Torsional levels of (E)-prop-1-en-1-ol

Let φ be the C–C–O–H dihedral angle of (E)-prop-1-en-1-ol (SMILES C/C=C/O). In cm⁻¹, on 2π-periodic functions,

H = −F d²/dφ² + V, F = 22.5, V = 871 − 116 cos φ − 630 cos 2φ − 149 cos 3φ + 24 cos 4φ.

V was fitted to MP2/def2-TZVP energies along a relaxed scan (rms error 2 cm⁻¹), and F to the inverse reduced moment of inertia; the rounded numbers define H. Let E₀ < E₁ < … be the levels whose states are even in φ. Bound the ground level E₀ and the spacings above it, and find what they prove about the shape of (E)-prop-1-en-1-ol. All claims are about this model, not about experiment.

Bounds, including derived ones, the tabulated min U and any figure marked "at least", are rounded outwards (lower ones down, upper ones up). Percentages come from the printed numbers.

Between 0° and 180°, V peaks at 84° (1543.1). The well at 0° has V = 0.00 and V″ = 3593.0, so its harmonic quantum is √(2·22.5·3593.0) = 402.10 and its harmonic ground level 201.05. The well at 180° has V = 530.00 and V″ = 679.00, so its harmonic quantum is √(2·22.5·679.00) = 174.80 and its harmonic ground level 617.40.

For any S(φ), Barta's inequality with exp S gives E₀ ≥ min U, where U = V − 22.5(S″ + S′²). A cosine series S makes U a polynomial in cos φ, whose minimum is checked by Sturm's theorem.

S = 6.99 cos φ gives U ≈ 321.3 + 41.3 cos φ − 80.3 cos 2φ − 149.0 cos 3φ + 24.0 cos 4φ, with the minima 157.3 at 0° and 157.2 at 130°.

S = 7.44 cos φ + 0.296 cos 2φ gives a U with the minima 193.683 at 13° and 194.282 at 122°.

S = 7.465031 cos φ + 0.3865762 cos 2φ − 0.0410587 cos 3φ gives a U with the minima 194.440669 at 0°, 194.440690 at 23° and 194.440700 at 83°.

cosines in S | best min U found | distance to the upper bound 194.441626, relative to the zero-point energy 194 | time
1 | 157.1 | 19% | 70 ms
2 | 193.68 | 0.39% | 100 ms
3 | 194.44066 | 0.00050% | 200 ms

Excited levels need another argument. Keep cos mφ for m ≤ M. Within the omitted waves H ≥ 22.5m², and only the first 4 of them couple back, so a finite matrix bounds every level from below. That floor passes E₁ only from m ≈ √(627.1/22.5) = 5.3. The upper ends are Ritz values, and the results after this table use M = 20. Rows that would repeat the one above are left out.

M | E₀ | E₁ | time
4 | [143, 222] | [507, 629] | 5 ms
8 | [194.38, 194.57] | [627.0831, 627.0844] | 8 ms
12 | [194.441616, 194.441669] | [627.083664, 627.083665] | 10 ms
16 | [194.441625, 194.441626] | [627.083664, 627.083665] | 10 ms

In this table Barta's bound with 3 cosines is passed at M = 12. The lowest harmonic level, 201.05, is too high by at least 6.6.

With E₁ in [627.083664, 627.083665], the spacing E₁ − E₀ is 432.64 to 432.65. The same truncation works in the other sector, where the bounds are subtracted before rounding. Among sin mφ, the lowest level is 374.41 to 374.42 above E₀. E₀ is about 1348.7 below the lowest peak, at 84°.

Which levels belong to the well at 180°? A Ritz vector's residual, over the certified distance to the neighbouring levels, bounds the error in any probability (Davis–Kahan), here by 3×10⁻⁸. The weights from 84° to 180°, with its symmetric images, are:

level | energy | weight
E₀ | [194.441625, 194.441626] | ≤ 0.001
E₁ | [627.083664, 627.083665] | ≥ 0.999

So E₁ is the first of these levels to lie mostly in that range, and it is below the well's rim, 1543.1. That conformer of (E)-prop-1-en-1-ol is 432.64 to 432.65 cm⁻¹ above the ground level. Against the well at 0°, the minima alone would say 530.00, and the harmonic levels 416.35.

Gaps and ratios use the printed bounds unless stated. Intermediate decimals and uncertified values are each rounded from full precision.